A quantum dot of 15 unit cubes in three layers

Layer 1:
· · · ·
· · · ·
A B C D
· · · ·

Layer 2:
· · E F
· G H I
J K L M
N · · ·

Layer 3:
· · · ·
· · · ·
· O · ·
· · · ·

Layers are stacked along z, with x to the right and y up the page. Bound the lowest eigenvalue λ of the continuum −∇² in the union of A to O, with ψ = 0 on its surface. Where is the coarse lower bound's slack?

Bounds are rounded outwards (lower ones down, upper ones up). Gaps come from the printed bounds.

Enlarging the dot lowers λ, so the enclosing 4×4×3 box gives λ ≥ π²(1/16 + 1/16 + 1/9) ≥ 2.330. The ball of the same volume 15, with a radius just under 1.5300, lies lower too (Faber–Krahn), so λ ≥ π²/1.5300² ≥ 4.216. Along a wall-to-wall chord of length ℓ, the kinetic energy is at least π²/ℓ² per unit probability. Summed over the axis-parallel chords through a point, 1/ℓ² is 1/16 + 1/9 + 1/4 = 61/144 in K, L and M; 1/16 + 1/4 + 1/4 = 9/16 in J; 1/16 + 1/9 + 1 = 169/144 in B; 1/9 + 1/9 + 1 = 11/9 in H and I; 1/16 + 1/4 + 1 = 21/16 in A, C and D; 1/9 + 1/4 + 1 = 49/36 in E, F and G; and no less in N and O. So λ ≥ 61π²/144 ≥ 4.180.

A plane section, which costs at least its own lowest level (certified separately), can replace two of the chords. Each cube then pays for its section and for the chord normal to it.

normal | sections and their lower bounds | a cheapest cube | λ ≥
x | BGKO 8.10; CEHL, DFIM 9.35; AJN 9.58 | B: 8.10 + π²/16 | 8.71
y | ABCDJKLMO 2.88; GHI 10.96; EF 12.33; N 19.73 | L: 2.88 + π²/9 | 3.97
z | EFGHIJKLMN 2.69; ABCD 10.48; O 19.73 | K: 2.69 + π²/9 | 3.78

The inscribed 4×1×2 box ABCDJKLM gives λ ≤ 21π²/16 ≤ 12.96. A better trial state mixes the normalized ground states of four boxes, each extended by zero: u₁ on ABCDJKLM (4×1×2, level 12.96), u₂ on EFHILM (2×3×1, level 13.44), u₃ on GHIKLM (3×2×1, level 13.44) and u₄ on BKO (1×1×3, level 20.84). Where they overlap, (∫uᵢuⱼ, ∫∇uᵢ·∇uⱼ) is (0.129, 0.540) for u₁u₂; (0.321, 1.79) for u₁u₃; (0.469, 5.45) for u₁u₄; (0.656, 7.92) for u₂u₃; (0.153, 0.718) for u₃u₄. These are rounded to the safe side, and ψ = 10u₁ + 2u₂ + 8u₃ + u₄ has ∫ψ² ≥ 258.34 and ∫|∇ψ|² ≤ 2912.688, so λ ≤ 11.28.

Hersch's method gives each shared face its own number p, and adds p∫ψ² over that face to the energy on one side and −p∫ψ² on the other, which changes nothing in total. Each cube then separates into intervals with these Robin coefficients at their ends (∞ at walls), and λ is at least the lowest cube's level. The table gives each interval's two coefficients and its ground state, with rounded constants and coordinates measured within the cube, and adds up the exact levels, each rounded down.

cube | x ends: ground state | y | z | level ≥
A | (∞, −0.8): sin(0.759x) | (∞, ∞): sin(πy) | (∞, −1.3): sinh(0.978z) | 0.57 + 9.86 − 0.96 = 9.47
B | (0.8, −0.1): cos(0.707x − 0.85) | (∞, ∞): sin(πy) | (∞, −1.3): sinh(0.978z) | 0.49 + 9.86 − 0.96 = 9.39
C | (0.1, 0.8): cos(0.863x − 0.12) | (∞, ∞): sin(πy) | (∞, −1.4): sinh(1.14z) | 0.74 + 9.86 − 1.31 = 9.29
D | (−0.8, ∞): sin(0.759(1−x)) | (∞, ∞): sin(πy) | (∞, −1.3): sinh(0.978z) | 0.57 + 9.86 − 0.96 = 9.47
E | (∞, 0.8): sin(1.96x) | (−2.1, ∞): sinh(2.03(1−y)) | (∞, ∞): sin(πz) | 3.83 − 4.12 + 9.86 = 9.57
F | (−0.8, ∞): sin(0.759(1−x)) | (−1.3, ∞): sinh(0.978(1−y)) | (∞, ∞): sin(πz) | 0.57 − 0.96 + 9.86 = 9.47
G | (∞, 0): sin(πx/2) | (−1.8, ∞): sinh(1.68(1−y)) | (∞, ∞): sin(πz) | 2.46 − 2.82 + 9.86 = 9.50
H | (0, 0.8): cos(0.791x) | (−1.2, 2.1): sinh(1.13(1−y) + 0.60) | (∞, ∞): sin(πz) | 0.62 − 1.27 + 9.86 = 9.21
I | (−0.8, ∞): sin(0.759(1−x)) | (−1.1, 1.3): sinh(1.08(1−y) + 1.2) | (∞, ∞): sin(πz) | 0.57 − 1.16 + 9.86 = 9.27
J | (∞, −1.4): sinh(1.14x) | (3.2, ∞): sin(2.48(1−y)) | (1.3, ∞): sin(2.12(1−z)) | −1.31 + 6.15 + 4.49 = 9.33
K | (1.4, 0.3): cos(1.14x − 0.89) | (∞, 1.8): sin(2.25y) | (1.3, 3.2): sin(1.72(1−z) + 0.49) | 1.30 + 5.04 + 2.96 = 9.30
L | (−0.3, 0.8): sin(0.472(1−x) + 0.53) | (∞, 1.2): sin(2.09y) | (1.4, ∞): sin(2.15(1−z)) | 0.22 + 4.37 + 4.61 = 9.20
M | (−0.8, ∞): sin(0.759(1−x)) | (∞, 1.1): sin(2.06y) | (1.3, ∞): sin(2.12(1−z)) | 0.57 + 4.24 + 4.49 = 9.30
N | (∞, ∞): sin(πx) | (∞, −3.2): sinh(3.19y) | (∞, ∞): sin(πz) | 9.86 − 10.18 + 9.86 = 9.54
O | (∞, ∞): sin(πx) | (∞, ∞): sin(πy) | (−3.2, ∞): sinh(3.19(1−z)) | 9.86 + 9.86 − 10.18 = 9.54

Hence λ ≥ 9.20, set by L, which beats the planes' 8.71. Subdividing tightens this. Each row below uses the optimal p on its grid for the lower bound, and Rayleigh–Ritz with piecewise triquadratic functions for the upper one. Graded parts grow as 1:3:5 from both ends.

parts per side | numbers p | functions | lower | upper | gap/upper | time
1 | 20 | 41 | 9.31 | 10.50 | 11% | 20 ms
2 equal | 260 | 603 | 9.57 | 10.32 | 7.3% | 60 ms
4 equal | 2480 | 6167 | 9.87 | 10.23 | 3.5% | 0.7 s
4 graded | 2480 | 6167 | 9.96 | 10.21 | 2.4% | 0.7 s
6 graded | 8820 | 22451 | 10.06 | 10.19 | 1.3% | 7.0 s

With undivided cubes, the best p makes all 15 levels equal, and their Lagrange multipliers act as probabilities. On the best trial state the 15 inequalities have a total slack of 10.19 − 9.31 ≈ 0.88. The shares, uncertified, are:

cube | multiplier | trial probability | slack
L | 23.9% | 28.6% | 30.5%
K | 28.0% | 24.6% | 36.3%
H | 10.9% | 11.0% | 5.6%
C | 7.8% | 8.1% | 3.9%
M | 4.7% | 6.7% | 7.1%
B | 6.8% | 6.4% | 2.6%
G | 6.6% | 5.3% | 4.3%
I | 2.4% | 3.1% | 0.9%
J | 3.7% | 2.1% | 5.2%
D | 1.7% | 1.9% | 0.9%
A | 1.3% | 0.9% | 0.2%
O | 1.3% | 0.6% | 1.8%
the other three together | 0.9% | 0.7% | 0.7%